Certifying the spin gap of an 11-site piece of the triangular lattice in the Hubbard model

The sites, with one orbital each, lie on a triangular grid:

 1   2   3       4   5
       6   7   8       9
                10  11

The 13 nearest-neighbour bonds are 1–2–3, 4–5, 6–7–8, 10–11, 2–6, 3–6, 3–7, 4–8, 5–9, 8–10 and 9–11. The Hamiltonian is H = −t Σ hᵢⱼ + Σ εᵢnᵢ + U Σ nᵢ↑nᵢ↓, where hᵢⱼ = Σσ (c†ᵢσ cⱼσ + h.c.) hops along a bond. Here t = 1 and U = 1, so energies are in units of t. The site energy εᵢ is 3 on site 8, and 0 elsewhere.

For 11 electrons in this finite lattice model, E(S) is the lowest energy with total spin S. Which spin lies lowest, and by how much?

Bounds are rounded outwards (lower ones down, upper ones up). Gaps and percentages come from the rounded numbers.

The one-electron levels are −2.678, −1.820, −1, −0.821, −0.372, 0.503, 1 (twice), 1.570, 1.762 and 3.857, so 11 free electrons leave an open shell, with one in the orbital at 0.503. Site by site, the frontier orbital is (0.58, −0.29, −0.22, −0.16, −0.04, −0.22, 0.62, 0.12, 0.18, −0.16, −0.04) at 0.503. The table has the first four of the six possible spins.

S | multiplets | free electrons | E(S) ≤ (Lanczos vector)
1/2 | 104,544 | −12.88 | −10.113
3/2 | 81,675 | −11.51 | −9.050
5/2 | 24,200 | −9.69 | −7.452
7/2 | 2,904 | −7.12 | −5.442

The trial states suggest Δ = E(3/2) − E(1/2) ≈ 1.063, but a positive lower bound on Δ needs a lower bound on E(3/2) above −10.113. We minimize ⟨H⟩ over moments for which ⟨A†B⟩ is a positive semidefinite matrix, and verify the dual solution in interval arithmetic. The sector enters as ⟨A†Z⟩ = 0 for Z = Σnᵢ − 11 and the total Sᶻ − S and S⁺, which annihilate a multiplet's top state. Moments are averaged over the four permutations of the sites that preserve H. Rung 0 draws A and B from 1, cᵢσ, nᵢ, nᵢ↑nᵢ↓, cᵢ↑cᵢ↓ and the spins Sᵢ, and each later rung adds a family, all together with adjoints, spin-rotated images and i ↔ j.

rung | added | moments | seconds | E(1/2) ≥ | E(3/2) ≥ | Δ ≥ | Δ ≤
0 | – | 431 and 431 | 0.2 | −11.925 | −10.803 | −0.690 | 2.875
1 | nᵢ↓cᵢ↑ on the 11 sites | 617 and 617 | 0.5 | −10.265 | −9.244 | 0.869 | 1.215
2 | Sᶻᵢcⱼ↑ + S⁻ᵢcⱼ↓ on the 13 bonds | 1311 and 1311 | 3.1 | −10.163 | −9.133 | 0.980 | 1.113
3 | Sᶻᵢcₖ↑ + S⁻ᵢcₖ↓ on the 13 pairs i, k two bonds apart | 2469 and 2469 | 17 | −10.145 | −9.112 | 1.001 | 1.095
4 | c†ⱼ↓cᵢ↑cᵢ↓ on the 13 bonds | 3856 and 3856 | 45 | −10.138 | −9.098 | 1.015 | 1.088

Rung 1 is the first to prove Δ > 0, and the last bracket is 6.9% as wide as the expected gap. For the other spins, rung 0 without the condition on S⁺ gives E(S) ≥ −8.834 for all S ≥ 5/2. So the ground state is a doublet, and these bounds put every other spin at least 1.015 higher. The differences of each rung's two lower bounds, 1.021, 1.030, 1.033 and 1.040 from rung 1 on, are only estimates. At rung 2, a rotation-invariant mixture with only ⟨S²⟩ ≥ 15/4 has 663 moments and gives E(3/2) ≥ −10.208, a loss of 1.075. Keeping Sᶻ = 3/2 but dropping the condition on S⁺ gives −9.133, with no loss at these digits.

Some uncertified moments at rung 4, beside the symmetry-averaged trial states', are:

moment | S = 1/2, optimum | S = 1/2, trial | S = 3/2, optimum | S = 3/2, trial
⟨Sᶻ₁⟩ | 0.175 | 0.181 | 0.282 | 0.281
⟨Sᶻ₂⟩ | 0.009 | 0.008 | 0.037 | 0.031
⟨Sᶻ₃⟩ | 0.021 | 0.020 | 0.281 | 0.295
⟨Sᶻ₄⟩ | 0.018 | 0.016 | 0.129 | 0.129
⟨Sᶻ₅⟩ | −0.0004 | −0.002 | −0.003 | −0.019
⟨Sᶻ₇⟩ | 0.210 | 0.219 | 0.192 | 0.192
⟨Sᶻ₈⟩ | 0.007 | 0.006 | 0.036 | 0.036
⟨Sᶻ₉⟩ | 0.022 | 0.021 | 0.137 | 0.149
⟨h₁₂⟩ | 1.415 | 1.414 | 1.162 | 1.176
⟨h₂₃⟩ | 0.802 | 0.802 | 0.904 | 0.909
⟨h₃₆⟩ | 1.409 | 1.418 | 0.344 | 0.289
⟨h₃₇⟩ | 0.789 | 0.787 | 0.787 | 0.786
⟨h₄₅⟩ | 1.403 | 1.410 | 1.437 | 1.488
⟨h₄₈⟩ | 0.882 | 0.882 | 0.655 | 0.635
⟨h₅₉⟩ | 1.246 | 1.247 | 1.167 | 1.157
⟨h₇₈⟩ | 0.717 | 0.707 | 0.792 | 0.798
electrons per orbital at −0.372 | 1.976 | 1.984 | 1.081 | 1.034
electrons per orbital at 0.503 | 0.989 | 0.999 | 0.983 | 0.999
electrons per orbital at 1.000 | 0.023 | 0.014 | 0.512 | 0.512
electrons per orbital at 1.570 | 0.019 | 0.015 | 0.024 | 0.014
electrons per orbital at 1.762 | 0.017 | 0.017 | 0.016 | 0.014

For other values of U the first rungs give these lower bounds on Δ.

U | E(1/2) ≤ | E(3/2) ≤ | difference | rung 1 | rung 2 | rung 3
−8 | −45.267 | −39.123 | 6.144 | 4.407 | 5.012 | 5.121
−2 | −19.466 | −17.543 | 1.923 | 1.463 | 1.615 | 1.649
2 | −7.714 | −6.935 | 0.779 | 0.221 | 0.549 | 0.604
4 | −4.193 | −3.705 | 0.488 | −0.719 | 0.003 | 0.112
8 | −0.916 | −0.625 | 0.291 | −0.988 | −0.183 | −0.023
16 | 0.996 | 1.143 | 0.147 | −0.606 | −0.115 | 0.015